The lowest energy per electron in the pair-hopping model on the simple cubic lattice

Spin-½ electrons move on an infinite three-dimensional lattice. The bond vectors, in the lattice basis, are (1,0,0), (0,1,0), (0,0,1). Each site has six bonds.

  H = Σ_bonds [−t T_ij − W P_ij] + Σ_sites U d_i,

with T_ij = Σ_σ (c†_iσ c_jσ + h.c.), n_i = n_i↑ + n_i↓, d_i = n_i↑ n_i↓ and P_ij = c†_i↑ c†_i↓ c_j↓ c_j↑ + h.c. Here t = 1, W = −1 and U = −2. What is the least x = x_c for which H + xN ≥ 0 at every electron number N? Then −x_c is the infimum of the energy per electron.

Bounds are rounded outwards (lower ones down, upper ones up), and Lanczos's values of Δ up; a tiny safety margin can shift even round values. Percentages come from the printed bounds.

A lower bound on x_c. A pair of energy Δ shows that x_c ≥ −Δ/2. The one-electron band is ε = −2 cos k₁ − 2 cos k₂ − 2 cos k₃. Apply c†_i↑ c†_i↓, summed over the cells R with phase exp(ik·R) at k = (0, 0, 0), to the empty lattice. Lanczos's recursion from this state has the diagonal elements 4, 0, 0, 0, 0 and squared couplings 24, 36, 340/9, 308/9. Two vectors give Δ = 2 − √(4 + 24) ≤ −3.2915, and further ones −7.1697, −9.1020 and −10.0320.
A larger basis has every configuration, up to translation, that H reaches in a few steps from a pair within one site. With 129 of them, the lowest Δ is about −10.116 at k = (0, 0, 0), −9.177 at (0, 0, π/2), −7.236 at (0, 0, π), −6.424 at (0, π, π/2), −5.656 at (0, π, π), −6.375 at (2π/3, 2π/3, 2π/3) and −8.000 at (π, π, π). At k = (0, 0, 0) the proved bounds are:
steps | configurations | x_c is at least
1 | 7 | 1.6457
2 | 25 | 3.5848
3 | 63 | 4.5600
4 | 129 | 5.0577
6 | 377 | 5.5122
8 | 833 | 5.7039
One electron at k = (0, 0, 0) has energy at most −6.0000, so x_c ≥ 6, which is better.

An upper bound. Spread the terms of one cell of H + xN over equivalent places in a cluster operator h. The whole is then a positive sum of symmetric copies of h, so if the empty state is lowest in each, it is an exact ground state. The table has the least x for which this was proved, with each type of term's total shared equally and with the shares optimized. Sites are named by position, so 100 is the site at (1,0,0).
row | sites | bonds | equal weights | optimized | excess over 6 | seconds
(a) | 000 001 | 1 | 6.001 | 6.001 | 0.017% | <0.1
(b) | 000 001 010 | 2 | 6.364 | 6.001 | 0.017% | <0.1
(c) | 000 001 010 011 | 4 | 6.001 | 6.001 | 0.017% | <0.1
(d) | 000 001 010 100 | 3 | 6.929 | 6.001 | 0.017% | <0.1
(e) | 000 001 010 011 100 | 5 | 6.408 | 6.001 | 0.017% | <0.1
(f) | 001 010 011 012 021 | 4 | 7.501 | 6.001 | 0.017% | <0.1
(g) | 000 001 010 011 100 101 | 7 | 6.208 | 6.001 | 0.017% | 0.2
(h) | 001 010 011 012 021 111 | 5 | 8.050 | 6.001 | 0.017% | 0.2
(i) | 000 001 010 011 100 101 110 | 9 | 6.174 | 6.001 | 0.017% | 0.6
(j) | 011 101 110 111 112 121 211 | 6 | 8.587 | 6.001 | 0.017% | 0.5
(k) | 000 001 010 011 100 101 110 111 | 12 | 6.001 | 6.001 | 0.017% | 2
(l) | 011 012 101 110 111 112 121 211 | 8 | 7.840 | 6.001 | 0.017% | 2

Row (a), with sites numbered from 1 as listed, has bonds 12. At x = 6.01, take
  h = −3 T_12 + 3 P_12 − 2(d_1 + d_2)/2 + 6.01(n_1 + n_2)/2.
With 1, 2, … electrons the lowest levels are all positive: about 0.005, 0.93, 5.02, 10.02. So x_c ≤ 6.01. The table's 6.001 has a separate certificate, not shown, with less rounded coefficients.

Once optimized, all rows tie. Result: 6 ≤ x_c ≤ 6.001. So no larger complex can lie more than 0.001 per electron below the best of the trial states. The upper bound comes from the separate certificate for row (a).